Inner projections for two electrons on a 3-sphere

Two electrons on the surface of a 3-sphere in ℝ⁴ have H = −½(∇₁² + ∇₂²) + V, with V = 3/r along the chord r, for unit radius. For a radius of 3 bohr the energy is E/9 hartree. E is the third level of symmetry ¹Fᵉ, whose states are functions of r times (ζ₁z₂ − ζ₂z₁)(ζ₁² − ζ₂²), with ζ = x + iy.

Bounds are rounded outwards (lower ones down, upper ones up). Gaps come from the printed numbers.

Write the state as f(r) times the free state with orbital momenta 1 and 3. On f, H = 9 + K + V, and means ⟨…⟩ have the weight r⁶(4 − r²)^(5/2) on [0, 2]. Here Krᵏ = ¼k(k + 12) rᵏ − k(k + 5) rᵏ⁻², so Kr = −6/r + (13/4)r, Kr² = −14 + 7r², Kr³ = −24r + (45/4)r³ and Kr⁴ = −36r² + 16r⁴. Its levels are 0, 7, 16, 27, 40, … ⟨Krᵏ⟩ = 0 and ⟨r⟩ = μ = (65536/15015)/π ≈ 1.389328 give ⟨r⁻¹⟩ = (13/24)μ, ⟨r²⟩ = 2, ⟨r³⟩ = (32/15)μ, ⟨r⁴⟩ = 9/2, ⟨r⁵⟩ = (256/51)μ, ⟨r⁶⟩ = 11, ⟨r⁷⟩ = (4096/323)μ, ⟨r⁸⟩ = 143/5 and ⟨r⁹⟩ = (32768/969)μ.

Schwarz's inequality gives V ≥ |g⟩⟨g|/⟨g²/V⟩ for any g. Choosing g = (K − ε)f makes this weaker repulsion solvable: it lifts as many of K's levels above ε as the quadratic form G = ⟨fg⟩ + ⟨g²/V⟩ has negative directions. Try f = 1 − (8/7)r² + (2/7)r⁴, with Kf = 16 − (128/7)r² + (32/7)r⁴ and 1/V = r/3:
⟨f²⟩ = ⟨1 − (16/7)r² + (92/49)r⁴ − (32/49)r⁶ + (4/49)r⁸⟩ = 1 − 32/7 + 414/49 − 352/49 + 572/245 = 1/35
⟨rf²⟩ = ⟨r − (16/7)r³ + (92/49)r⁵ − (32/49)r⁷ + (4/49)r⁹⟩ = μ − (512/105)μ + (23552/2499)μ − (131072/15827)μ + (131072/47481)μ = (6493/237405)μ.
So G ≈ 0.012666(ε − 16)² − 0.028571(ε − 16), negative from 16.000 to 18.256. Hence E − 9 ≥ 18.255.

At ε = 18.669, one of three levels must be lifted:
f = 1 + 0.088261r − 0.36793r² − 1.2035r³ + 0.70742r⁴
g ≈ −0.529566/r − 13.518 + 27.5231r − 21.1737r² + 8.92877r³ − 1.8881r⁴ (used unrounded)
⟨fg⟩ ≈ −0.129247
⟨g²/V⟩ ≈ 0.129223.
G ≈ −0.000024 < 0, so E − 9 ≥ 18.669. Bazley's projection on 3, 4, 8, 16 and 32 of K's eigenfunctions gives 18.449, 18.620, 18.6687, 18.670482 and 18.6705335.

Building f from the first n of 1, r, r², …, with Rayleigh–Ritz in the same, encloses E − 9. Gaps are relative to V's shift of this level, about 2.67.
n | lower | upper | gap | time
6 | 18.6705336 | 18.6705348 | 4.5×10⁻⁵% | 20 ms
8 | 18.67053471004 | 18.67053471012 | 3.0×10⁻⁹% | 30 ms
So 27.67053471004 ≤ E ≤ 27.67053471012.